Free energy of the three-state Potts model with couplings of both signs on the medial martini lattice with two types of bond

The infinite medial martini lattice has sites A to F in each cell (x,y). With a bare letter meaning cell 0, the bonds of type 1 are the translates of A–B, A–C, A–E(1,−1), A–F(0,−1), B–E, C–F, D–E, D–F and E–F(−1,0); those of type 2 are the translates of B–C, B–D and C–D. Each site has one of the colours a, b, c, and δᵢⱼ is 1 for equal colours and 0 otherwise. The Boltzmann weight has a factor (1/3)^δᵢⱼ for each bond of type 1 and (3/2)^δᵢⱼ for each bond of type 2. Z sums these weights on a box of N sites with free boundaries. Bound p = lim (ln Z)/N, which is −βf per site.

Bounds are rounded outwards (lower ones down, upper ones up). Gaps and percentages come from the printed numbers.

Label sublattices by x − y mod 3, and give the states a, b, c independent probabilities (3/14, 3/14, 4/7) on A₀, E₀ and F₀; (4/7, 3/14, 3/14) on A₁, E₁ and F₁; (3/14, 4/7, 3/14) on A₂, E₂ and F₂; (8/19, 8/19, 3/19) on B₀, C₀ and D₀; (3/19, 8/19, 8/19) on B₁, C₁ and D₁; (8/19, 3/19, 8/19) on B₂, C₂ and D₂. By Gibbs–Bogoliubov, p is at least any state's entropy plus its mean log weight, here 0.9999 + 0.4161 ln(1/3) + 0.1898 ln(3/2), so p ≥ 0.6197.

Order the sites by y, then x, then letter, and write the weight as a product of one factor W per site, which depends on that site and on a few earlier ones, its shield. Summing over the last site turns its W into a number R(shield), and so on backwards, so each site multiplies Z by between min R and max R. Moving a positive factor from some sites in one W to their translates in another leaves p unchanged, and can make R more even. Each site is numbered 0, and its shield 1, 2, … is the first k of its list, but always includes those before the semicolon, with which it interacts.
A: E(1,−1), F(0,−1); F(−1,0), E(2,−1), F(1,−1), E(3,−1), F(2,−1)
B: A; F(−1,0), E(2,−1), F(1,−1), E(−1,0), F(−2,0), E(3,−1)
C: B, A; F(−1,0), E(2,−1), F(1,−1), E(3,−1), F(2,−1)
D: C, B; F(−1,0), E(2,−1), F(1,−1), E(3,−1), F(2,−1)
E: D, B, F(−1,0); E(−1,0), F(−2,0), C, E(−2,0)
F: D, C; E(2,−1), F(1,−1), E(3,−1), F(2,−1), E
Shield states are listed up to permuting the colours.

With nothing moved, only the sites that interact with site 0 matter.
A: W = (1/3)^(δ₀₁ + δ₀₂), so R(aa) = 1/9 + 2 = 19/9, R(ab) = 2×1/3 + 1 = 5/3.
B: W = (1/3)^δ₀₁, and R = 1/3 + 2 = 7/3 always.
C: W = (1/3)^δ₀₂ · (3/2)^δ₀₁, so R(aa) = 1/2 + 2 = 5/2, R(ab) = 3/2 + 1/3 + 1 = 17/6.
D: W = (3/2)^(δ₀₁ + δ₀₂), so R(aa) = 9/4 + 2 = 17/4, R(ab) = 2×3/2 + 1 = 4.
E: W = (1/3)^(δ₀₁ + δ₀₂ + δ₀₃), so R(aaa) = 1/27 + 2 = 55/27, R(aab) = R(aba) = R(abb) = 1/9 + 1/3 + 1 = 13/9, R(abc) = 3×1/3 = 1.
F: W = (1/3)^(δ₀₁ + δ₀₂), so R(aa) = 1/9 + 2 = 19/9, R(ab) = 2×1/3 + 1 = 5/3.
Hence 5/3 × 7/3 × 5/2 × 4 × 1 × 5/3 ≤ e^(6p) ≤ 19/9 × 7/3 × 17/6 × 17/4 × 55/27 × 19/9, and 0.695 ≤ p ≤ 0.924.

At k = 1, move factors from 1,2 of A to 0,3 of E; 1,2 of C to 0,1 of B; 1,2 of D to 0,1 of C; 1,2 of E to 0,2 of D and 1,2 of F to 0,1 of D.
A: W = (1/3)^(δ₀₁ + δ₀₂) · (11/14)^δ₁₂, so R(aa) = 11/126 + 2×11/14 = 209/126, R(ab) = 2×1/3 + 1 = 5/3.
B: W = (1/3)^δ₀₁ · (5/6)^δ₀₁, and R = 5/18 + 2 = 41/18 always.
C: W = (1/3)^δ₀₂ · (3/2)^δ₀₁ · (6/5)^(δ₀₁ + δ₁₂), so R(aa) = 18/25 + 2×6/5 = 78/25, R(ab) = 9/5 + 1/3 + 1 = 47/15.
D: W = (3/2)^(δ₀₁ + δ₀₂) · (5/6)^δ₁₂ · (7/5)^δ₀₂ · (14/11)^δ₀₁, so R(aa) = 147/44 + 2×5/6 = 661/132, R(ab) = 21/11 + 21/10 + 1 = 551/110.
E: W = (1/3)^(δ₀₁ + δ₀₂ + δ₀₃) · (14/11)^δ₀₃ · (5/7)^δ₁₂, so R(aaa) = 0.034 + 2×0.714 = 1.462, R(aab) = 0.0794 + 0.3030 + 0.7143 ≈ 1.097, R(aba) = R(abb) = 0.1414 + 0.3333 + 1 ≈ 1.475, R(abc) = 2×0.3333 + 0.4242 ≈ 1.091.
F: W = (1/3)^(δ₀₁ + δ₀₂) · (11/14)^δ₁₂, so R(aa) = 11/126 + 2×11/14 = 209/126, R(ab) = 2×1/3 + 1 = 5/3.
Hence, rounding outwards, 209/126 × 41/18 × 78/25 × 661/132 × 1.090 × 209/126 ≤ e^(6p) ≤ 5/3 × 41/18 × 47/15 × 551/110 × 1.475 × 5/3, and 0.778 ≤ p ≤ 0.832.

At k = 3, move factors from 1,2 of A to 0,3 of E; 1,2 of B to 0,3 of A; 1,2 of C to 0,1 of B; 2,3 of D to 0,2 of B; 1,2 of D to 0,1 of C; 1,3 of D to 0,3 of C; 2,3 of E to 0,2 of B; 1,2 of E to 0,2 of D; 1,3 of E to 0,3 of D and 1,2 of F to 0,1 of D.
A: W = (1/3)^(δ₀₁ + δ₀₂) · (18/23)^δ₁₂ · (12/13)^δ₀₃, so R(aaa) = 24/299 + 2×18/23 = 492/299, R(aab) = 2/23 + 216/299 + 18/23 = 476/299, R(aba) = R(abb) = 4/13 + 1/3 + 1 = 64/39, R(abc) = 2×1/3 + 12/13 = 62/39.
B: W = (1/3)^δ₀₁ · (13/12)^δ₁₂ · (16/19)^δ₀₁ · (23/22)^δ₀₂ · (17/14)^δ₀₂, so R(aaa) = R(aab) = 0.3860 + 2×1.0833 ≈ 2.553, R(aba) = R(abb) = R(abc) = 0.281 + 1.269 + 1 = 2.550.
C: W = (1/3)^δ₀₂ · (3/2)^δ₀₁ · (19/16)^δ₁₂ · (7/6)^δ₀₁ · (23/22)^δ₀₃, so R(aaa) = 0.7242 + 2×1.1875 ≈ 3.099, R(aab) = 0.693 + 1.241 + 1.188 = 3.122, R(aba) = 1.830 + 0.333 + 1 = 3.163, R(abb) = 1.750 + 0.348 + 1 = 3.098, R(abc) = 1.7500 + 0.3333 + 1.0455 ≈ 3.129.
D: W = (3/2)^(δ₀₁ + δ₀₂) · (22/23)^(δ₁₃ + δ₂₃) · (6/7)^δ₁₂ · (19/15)^(δ₀₁ + δ₀₂) · (17/14)^δ₀₃, so R(aaa) = 3.438 + 2×0.784 = 5.006, R(aab) = 3.094 + 1.041 + 0.857 = 4.992, R(aba) = R(abb) = 2.207 + 1.817 + 0.957 = 4.981, R(abc) = 2×1.900 + 1.214 = 5.014.
E: W = (1/3)^(δ₀₁ + δ₀₂ + δ₀₃) · (23/18)^δ₀₃ · (14/17)^(δ₁₃ + δ₂₃) · (15/19)^δ₁₂, so R(aaa) = 0.0253 + 2×0.5354 ≈ 1.096, R(aab) = 0.088 + 0.336 + 0.789 = 1.213, R(aba) = R(abb) = 0.1169 + 0.2745 + 0.8235 ≈ 1.215, R(abc) = 2×0.3333 + 0.4259 ≈ 1.093.
F: W = (1/3)^(δ₀₁ + δ₀₂) · (15/19)^δ₁₂, and R = 5/57 + 2×15/19 = 5/3 always.
Hence, rounding outwards, 62/39 × 2.550 × 3.098 × 4.980 × 1.092 × 5/3 ≤ e^(6p) ≤ 492/299 × 2.553 × 3.163 × 5.015 × 1.215 × 5/3, and 0.789 ≤ p ≤ 0.818.

Next, arbitrary moved factors are optimized for each side separately, the lower one by a local search. The upper bound is then the Markov entropy decomposition, which replaces the entropy per site by that of a site given its shield. Gaps are relative to Δ = p − 0.6169, the gain over uniformly random states, which is 0.189 at the midpoint of the best bounds.
k | shield states | p ≥ | p ≤ | gap/Δ | time
1 | 14 | 0.780 | 0.830 | 26% | 0.09 s
2 | 15 | 0.787 | 0.828 | 22% | 0.06 s
3 | 30 | 0.8036 | 0.8085 | 2.6% | 0.09 s
4 | 84 | 0.8053 | 0.8074 | 1.1% | 0.08 s
5 | 246 | 0.80620 | 0.80646 | 0.14% | 0.2 s
6 | 732 | 0.80622 | 0.80644 | 0.12% | 0.4 s
7 | 2,190 | 0.80623 | 0.80640 | 0.090% | 2 s

The Bethe approximation, 0.7987, lies 4.0% of Δ below the best lower bound. At k = 5, the upper bound is 0.924 with nothing moved, no better with one-site factors, 0.81096 with pairs, 0.80652 with triples and 0.80646 with four-site factors, as with all factors.

The local distribution that attains the k = 7 upper bound has, uncertified, ⟨δᵢⱼ⟩ = 0.140 on type 1 and ⟨δᵢⱼ⟩ = 0.526 on type 2, against 0.277 and 0.380 in the product state. With the weight (3/2)^(δᵢⱼ) changed to w^(δᵢⱼ), the bounds on p are these.
w | product state ≥ | k = 5 ≥ | k = 5 ≤
8/7 | 0.571 | 0.74127 | 0.74146
5/4 | 0.586 | 0.76127 | 0.76148
4/3 | 0.597 | 0.77650 | 0.77673
3/2 | 0.619 | 0.80620 | 0.80646
5/3 | 0.639 | 0.83495 | 0.83525
2 | 0.683 | 0.88978 | 0.89013
3 | 0.821 | 1.03433 | 1.03479